Lower bounds from smaller clusters, for charges (−2, −1, +2, +2) of masses (3, 2, 1, 1) in a plane

Four point charges move in a continuous plane, with H = Σ pᵢ²/2mᵢ + Σᵢ<ⱼ qᵢqⱼ/rᵢⱼ and ħ = 1. Particles 1 to 4 have charges −2, −1, +2, +2 and masses 3, 2, 1, 1. E is the bottom of the spectrum, at zero total momentum, with identical particles symmetric in space. Labels such as 13 name groups of particles. Bound E by splitting H.

Bounds are rounded outwards (lower ones down, upper ones up), with each ν in the sums over pairs rounded down. Gaps, and percentages of them, come from the printed numbers.

If H is split into pieces, E is at least the sum of their ground energies. An attraction −g/r with kinetic energy νk²/2, where the momentum k is conjugate to the separation, has the ground energy −2g²/ν. An isolated pair has ν = 1/mᵢ + 1/mⱼ:
attracting pairs | g | ν | energy alone
13, 14 | 4 | 4/3 | −24
23, 24 | 2 | 1.5 | −16/3

Drop the repulsions (12, 34) and divide each particle's kinetic energy equally among its attractions. Rounded down, the pairs get ν₁₃ = ν₁₄ = 2/3; ν₂₃ = ν₂₄ = 0.75, so E ≥ −2[2 × 16/(2/3) + 2 × 4/0.75] ≥ −117.34. Better, particle 1 gives 0.5 to 13 and 0.5 to 14; 2 gives 0.5 to 23 and 0.5 to 24; 3 gives 0.78 to 13 and 0.22 to 23; 4 gives 0.78 to 14 and 0.22 to 24. Then ν₁₃ = ν₁₄ = 0.9466; ν₂₃ = ν₂₄ = 0.47, and E ≥ −2[2 × 16/0.9466 + 2 × 4/0.47] ≥ −101.66.

At zero total momentum p₁ can be eliminated, and any combination Σcₙpₙ with cⱼ − cᵢ = 1 (and c₁ = 0) is conjugate to the separation of i and j. A semidefinite program picks
k₁₃ = 0.341p₂ + p₃ + 0.168p₄, ν₁₃ = 1.173
k₁₄ = 0.341p₂ + 0.168p₃ + p₄, ν₁₄ = 1.173
k₂₃ = −0.607p₂ + 0.393p₃ − 0.103p₄, ν₂₃ = 0.76
k₂₄ = −0.607p₂ − 0.103p₃ + 0.393p₄, ν₂₄ = 0.76
To three decimals, Σνk² is 0.833p₂² + 1.332p₃² + 1.332p₄² + 0.667p₂·p₃ + 0.667p₂·p₄ + 0.665p₃·p₄, and twice the kinetic energy is 0.833p₂² + 1.333p₃² + 1.333p₄² + 0.667p₂·p₃ + 0.667p₂·p₄ + 0.667p₃·p₄. Unrounded, the latter minus the former is positive semidefinite. So E ≥ −2[2 × 16/1.173 + 2 × 4/0.76] ≥ −75.62.

A triple can also keep part of a repulsion. Each takes a positive part of the kinetic form, which fixes its three ν (rounded here, with their shares of the isolated values; the rest of each is spent in triples that lack that pair). Its energy is at least inf (hφ)/φ for its Hamiltonian h and any φ > 0 (Barta). Here log φ is a polynomial of 255 terms in compactified distances, and Bernstein expansions verify the infimum. With optimized shares:
134: potential −3.16/r₁₃ − 3.16/r₁₄ + 3.68/r₃₄, with ν₁₃ = 0.9523 (71%), ν₁₄ = 0.9523 (71%), ν₃₄ = 1.0147 (51%). Its pair 13 alone would have −20.97, and the triple is above −21.922.
234: potential −0.38/r₂₃ − 0.38/r₂₄ + 0.32/r₃₄, with ν₂₃ = 0.2182 (15%), ν₂₄ = 0.2182 (15%), ν₃₄ = 0.0203 (1.0%). Its pair 23 alone would have −1.324, and the triple is above −1.846.
123 (and likewise 124): potential −0.84/r₁₃ − 1.62/r₂₃ + 1/r₁₂, with ν₁₃ = 0.3606 (27%), ν₂₃ = 0.8729 (58%), ν₁₂ = 0.1661 (20%). Its pair 23 alone would have −6.013, and the triple is above −6.860.
So E ≥ −21.922 − 1.846 − 2 × 6.860 ≥ −37.49.

From above, 200 correlated Gaussians give E ≤ −33.05, in ball arithmetic. Relative to that energy:
pieces | E ≥ | gap | seconds
pairs, equal shares | −117.34 | 255% | –
pairs, tuned shares | −101.66 | 208% | –
pairs, mixed momenta | −75.62 | 129% | 0.02
triples | −37.49 | 13% | 180
Thus −37.49 ≤ E ≤ −33.05, from the row for triples. Triples close 90% of the gap that pairs leave.

The rest is uncertified. The triples' own trial energies add up to −36.90, so up to about 13% of their gap comes from bounding them, and the rest from the splitting. With the repulsions dropped, the best triples would give about −72.6. In the Gaussian state the repulsion is 7.96 (12) and 15.9 (34), or 56% of the pairs' gap of 42.57. Each triple's mean in that state exceeds its bound. The last column is the loss, relative to |E|, of the best splitting without that triple and its copies.
triple | mean | excess, over all copies | loss without it
134 | −20.508 | 1.414 | 46%
234 | −1.275 | 0.571 | under 0.5%
123 (×2) | −5.637 | 2.446 | 31%

The relaxations' optimal ⟨1/r⟩, beside the Gaussian state's:
pairs | coupling | pairs' optimum | triples' optimum | Gaussians
12 | +2 | dropped | 3.7 | 3.98
13, 14 | −4 | 13.6 | 8.6 | 8.82
23, 24 | −2 | 10.5 | 6.1 | 4.86
34 | +4 | dropped | 3.1 | 3.97